Contact forces on a line: energy bounds for ABCD with masses 6 : 1 : 2 : 1

Particles on a continuous line, at zero total momentum, have H = Σpᵢ²/2mᵢ − Σgᵢⱼ δ(xᵢ − xⱼ), with ħ = 1, masses m_A = 6, m_B = 1, m_C = 2 and m_D = 1, and couplings g_AB = 4, g_AC = 1, g_AD = 3, g_BC = 2, g_BD = 1 and g_CD = 3. Bound the bottom E of the spectrum of ABCD, and test its stability.

Bounds given as decimals are rounded outwards (lower ones down, upper ones up), and decimal values of ε down. Percentages come from the printed numbers.

Pairs. If the kinetic energy is shared out as Σaᵢⱼpᵢⱼ², with pᵢⱼ conjugate to xᵢ − xⱼ, each attractive pair contributes at least −g²/4a. With μ the reduced mass, the naive a = 1/(6μ) drops the pairs' overall motion, and Hall and Post's a = (mᵢ + mⱼ)/(2μΣm) does not. Their optimized version also mixes spectators' momenta into each pᵢⱼ (particles are numbered alphabetically). Percentages are gaps to the best upper bound, relative to its size.
The attractive pairs AB, AC, AD, BC, BD and CD get a = (7/36, 1/9, 7/36, 1/4, 1/3, 1/4) and E ≥ −144/7 − 9/4 − 81/7 − 4 − 3/4 − 9 = −337/7 (105%), or a = (49/120, 4/15, 49/120, 9/40, 1/5, 9/40) and E ≥ −480/49 − 15/16 − 270/49 − 40/9 − 5/4 − 10 ≥ −31.94 (36%). With p₁₂ = (p₁ − p₂)/2 + (5/18)p₃ + (1/3)p₄, p₁₃ = (p₁ − p₃)/2 + (5/18)p₂ + (1/6)p₄, p₁₄ = (p₁ − p₄)/2 + (7/20)p₂ + (1/5)p₃, p₂₃ = (p₂ − p₃)/2 − (3/28)p₄, p₂₄ = (p₂ − p₄)/2 + (1/32)p₁ − (1/32)p₃ and p₃₄ = (p₃ − p₄)/2 + (1/26)p₁ + (1/13)p₂, the shares can be a = (0.4679, 0.1156, 0.3859, 0.2678, 0.1517, 0.4333), rounded down, and E ≥ −27.12 (16%).

Orderings. Cut space into the orderings of the particles, and split each contact's g into shares y and y′ for the two orderings that meet there. In one ordering, give the particles numbers u that step up by y from left to right. Completing the squares |∂ᵢΨ + 2mᵢuᵢΨ|², with Σmu shifted to 0, absorbs those shares and leaves the energy ε = −2[Σmu² − (Σmu)²/Σm], so E ≥ min ε. One choice is y = g/2. Another is Barta's, 2mᵢuᵢ = −∂ᵢ ln ψ for ψ = exp(−Σκᵢⱼ|xᵢ − xⱼ|) with κ = μg, and then ε is ψ's local energy. Mirror images are counted together.
Here κ = 24/7 (AB), 3/2 (AC), 18/7 (AD), 4/3 (BC), 1/2 (BD) and 2 (CD).
ordering | ε for y = g/2 | 2mu from ψ | its ε
ABCD | −213/4 | −15/2, 67/42, 5/6, 71/14 | −19.00
ABDC | −213/4 | −15/2, 67/42, 15/14, 29/6 | −12.38
ACBD | −189/20 | −15/2, −11/6, 179/42, 71/14 | −1346/49
ACDB | −309/20 | −15/2, −11/6, 57/14, 221/42 | −27.66
ADBC | −609/20 | −15/2, 1/14, 109/42, 29/6 | −681/49
ADCB | −921/20 | −15/2, 1/14, 13/6, 221/42 | −19.71
BACD | −84/5 | −221/42, −9/14, 5/6, 71/14 | −26.92
BADC | −849/20 | −221/42, −9/14, 15/14, 29/6 | −20.30
BCAD | −49/5 | −221/42, −13/6, 33/14, 71/14 | −28.35
BDAC | −49/4 | −221/42, −57/14, 9/2, 29/6 | −29.66
CABD | −381/20 | −29/6, −9/2, 179/42, 71/14 | −1444/49
CBAD | −801/20 | −29/6, −109/42, 33/14, 71/14 | −1104/49
Halving is limited by ABCD, where u = (0, 2, 3, 9/2) and E ≥ −2[169/4 − (25/2)²/10] = −213/4 (127%). Barta's choice is limited by BDAC, and gives E ≥ −29.66 (26%).

Best shares. Maximizing min ε, with y + y′ ≥ g at each contact, is a convex problem, whose solution is rounded here. The last column compares its multipliers with the orderings' probabilities in the best one-term trial state, each rounded so that they add up to 1.
ordering | y | ε | probability
ABCD | 1.673, −0.283, 1.968 | −23.68 | 0.069 / 0.077
ABDC | 1.732, −0.153, 1.032 | −23.70 | 0.051 / 0.069
ACBD | 0.256, 2.283, 0.447 | −23.70 | 0.061 / 0.057
ACDB | 0.22, 2.253, 0.553 | −23.69 | 0.060 / 0.055
ADBC | 1.073, 1.153, 0.291 | −23.67 | 0.045 / 0.058
ADCB | 0.905, 0.747, 1.709 | −23.69 | 0.059 / 0.062
BACD | 2.327, 0.347, 2.155 | −23.69 | 0.135 / 0.129
BADC | 2.268, 0.933, 0.845 | −23.69 | 0.105 / 0.114
BCAD | 1.982, 0.653, 2.095 | −23.69 | 0.117 / 0.107
BDAC | 0.653, 2.067, 0.78 | −23.70 | 0.096 / 0.085
CABD | 0.744, 2.257, 0.347 | −23.69 | 0.102 / 0.088
CBAD | 0.018, 1.743, 1.927 | −23.68 | 0.100 / 0.099
So E ≥ −23.70, and with six decimals in y, E ≥ −23.69 (0.98%, 0.09 s).

Upper bounds. The state exp(−Σ c × gap between neighbours) is continuous if each rate c depends only on the two groups that the gap separates, and an ordering then has weight Π1/c, as does its mirror image.
Barta's ψ has c = 15/2 (A|BCD), 221/42 (B|ACD), 29/6 (C|ABD), 71/14 (D|ABC), 124/21 (AB|CD), 28/3 (AC|BD) and 52/7 (AD|BC), and the weighted mean of its unrounded ε gives E ≤ −23.00. Rates (8.3, 5, 5.4, 4.8, 6.6, 8.9, 7.9) give −23.32, and a sum of six such terms gives −23.46 (11 s).

Result. The same method bounds the fragments, whose energies are the break-up thresholds. For the whole cluster, −23.69 ≤ E ≤ −23.46. The thresholds obey E(ABD) ≥ −12.44, E(ABC) ≥ −11.16, E(ACD) ≥ −10.25 and E(CD) + E(AB) ≥ −9.86, and the rest are no lower than the last, so ABCD is stable by at least 11.